Consistent marginals for the spin-(1, ½) XX two-leg ladder

Each cell n ∈ ℤ has spins aₙ and bₙ of lengths 1 and ½ (ħ = 1), and

H = Σₙ [aˣₙaˣₙ₊₁ + aʸₙaʸₙ₊₁ + bˣₙbˣₙ₊₁ + bʸₙbʸₙ₊₁ + aˣₙbˣₙ + aʸₙbʸₙ].

Bound the ground-state energy per cell, e, by requiring a cluster's density matrix to look translation invariant.

Gaps and percentages come from the printed, rounded numbers, unless stated otherwise.

On the consecutive sites a₁, b₁, a₂, b₂, a₃ (written a₁…a₃), sharing each term equally among its copies gives

K = (1/2) (aˣ₁aˣ₂ + aʸ₁aʸ₂ + aˣ₂aˣ₃ + aʸ₂aʸ₃ + aˣ₁bˣ₁ + aʸ₁bʸ₁ + aˣ₂bˣ₂ + aʸ₂bʸ₂) + bˣ₁bˣ₂ + bʸ₁bʸ₂,

whose translates add up to H. The lowest sectors of K begin at −2.0809 for total Sᶻ = 0 (26 states), −1.972 for ±1 (22) and −1.594 for ±2 (13). So e ≥ −2.0809 (bounds are verified and rounded outwards). Averaged over translations, the true state has the same reduced density matrix (marginal) on a₁b₁a₂ and a₂b₂a₃, and minimizing ⟨K⟩ under that condition raises the bound to −2.0542. To see what matters, each row below requires one more operator to have the same mean on all its copies in the cluster. Each was picked for its gain and simplicity, from up to 13 tried at that step.

operator | copies' means in the previous optimal density matrix | e ≥ | part of the full gain so far | lost if only this row is dropped (from unrounded values)
aˣₙbˣₙ(aᶻₙ₊₁)² + aʸₙbʸₙ(aᶻₙ₊₁)² | −0.27, −0.19 | −2.0682 | 48% | 57%
bᶻₙaᶻₙ₊₁ | −0.007, −0.038 | −2.0652 | 59% | 5%
{bₙ·aₙ, aₙ·aₙ₊₁} (anticommutator) | 1.21, 1.43 | −2.0584 | 84% | 32%
{aₙ·aₙ₊₁, aₙ₊₁·bₙ} (anticommutator) | −1.208, −1.184 | −2.0575 | 88% | 13%
(aᶻₙ)²(aᶻₙ₊₁)² | 0.223, 0.249 | −2.0564 | 92% | 8%
aᶻₙbᶻₙ | −0.044, −0.058 | −2.0552 | 96% | 4%
aˣₙbˣₙ + aʸₙbʸₙ | −0.513, −0.509 | −2.0548 | 98% | 2%

The multipliers of these conditions add terms that cancel between translates. Rounded, they give the certificate

K′ = 0.5 (aˣ₁aˣ₂ + aʸ₁aʸ₂) + 0.5 (aˣ₂aˣ₃ + aʸ₂aʸ₃) + bˣ₁bˣ₂ + bʸ₁bʸ₂ + 0.3 (aˣ₁bˣ₁ + aʸ₁bʸ₁) + 0.7 (aˣ₂bˣ₂ + aʸ₂bʸ₂) − 0.5 [aˣ₁bˣ₁(aᶻ₂)² + aʸ₁bʸ₁(aᶻ₂)²] + 0.5 [aˣ₂bˣ₂(aᶻ₃)² + aʸ₂bʸ₂(aᶻ₃)²] + 0.2 bᶻ₁aᶻ₂ − 0.2 bᶻ₂aᶻ₃ − 0.1 {b₁·a₁, a₁·a₂} + 0.1 {b₂·a₂, a₂·a₃} − 0.2 {a₁·a₂, a₂·b₁} + 0.2 {a₂·a₃, a₃·b₂} − 0.1 (aᶻ₁)²(aᶻ₂)² + 0.1 (aᶻ₂)²(aᶻ₃)² + 0.4 aᶻ₁bᶻ₁ − 0.4 aᶻ₂bᶻ₂.

The lowest sectors of K′ begin at −2.0560 for total Sᶻ = 0, −2.053 for ±1 and −1.756 for ±2. So e ≥ −2.0560. The last row's −2.0548 uses the multipliers before rounding, and the full −2.0542 uses all the conditions, in separate certificates.

Matrix-product states of bond dimension χ give e ≤ −1.874 (χ = 2), −1.908 (χ = 4), −1.914 (χ = 8) and −1.915 (χ = 16 to 32). The best product state found has −1.750, so the correlation energy is about 0.165. The table's three lower bounds impose no condition, equal means for the terms of H, and equal marginals. The gap from the third to −1.915 is given relative to the correlation energy.

best cluster tried of each length | states | no condition | terms of H | marginals | gap | time
a₁…b₂ | 36 | −2.225 | −2.225 | −2.225 | 188% | 0.4 s
a₁…a₃ | 108 | −2.0809 | −2.074 | −2.0542 | 84% | 0.1 s
a₁…b₃ | 216 | −2.021 | −2.005 | −1.996 | 49% | 0.2 s
a₁…a₄ | 648 | −1.998 | −1.979 | −1.970 | 33% | 2 s

Hence −1.970 ≤ e ≤ −1.915. The lower bound comes from the marginals on a₁…a₄, by a separate certificate that is not printed. On a₁…a₄, operators outside H close 14% of the gap left at −1.979.

uncertified mean (a selection) | optimum on 5 spins | on 7 | trial state
aˣₙaˣₙ₊₁ + aʸₙaʸₙ₊₁ | −1.180 | −1.115 | −1.077
bˣₙbˣₙ₊₁ + bʸₙbʸₙ₊₁ | −0.371 | −0.289 | −0.278
aˣₙbˣₙ + aʸₙbʸₙ | −0.503 | −0.565 | −0.561
aˣₙbˣₙ(aᶻₙ₊₁)² + aʸₙbʸₙ(aᶻₙ₊₁)² | −0.225 | −0.265 | −0.267
bᶻₙaᶻₙ₊₁ | −0.043 | −0.018 | −0.012
{bₙ·aₙ, aₙ·aₙ₊₁} | 1.256 | 1.394 | 1.313
{aₙ·aₙ₊₁, aₙ₊₁·bₙ} | −1.172 | −1.268 | −1.222
(aᶻₙ)²(aᶻₙ₊₁)² | 0.234 | 0.246 | 0.247

The optimum has entropy under 0.01 bits on a₁…a₃ but 1.87 on a₁b₁a₂, a drop that no translation-invariant state can have. On a₁…a₄ the drop is 0.89 bits.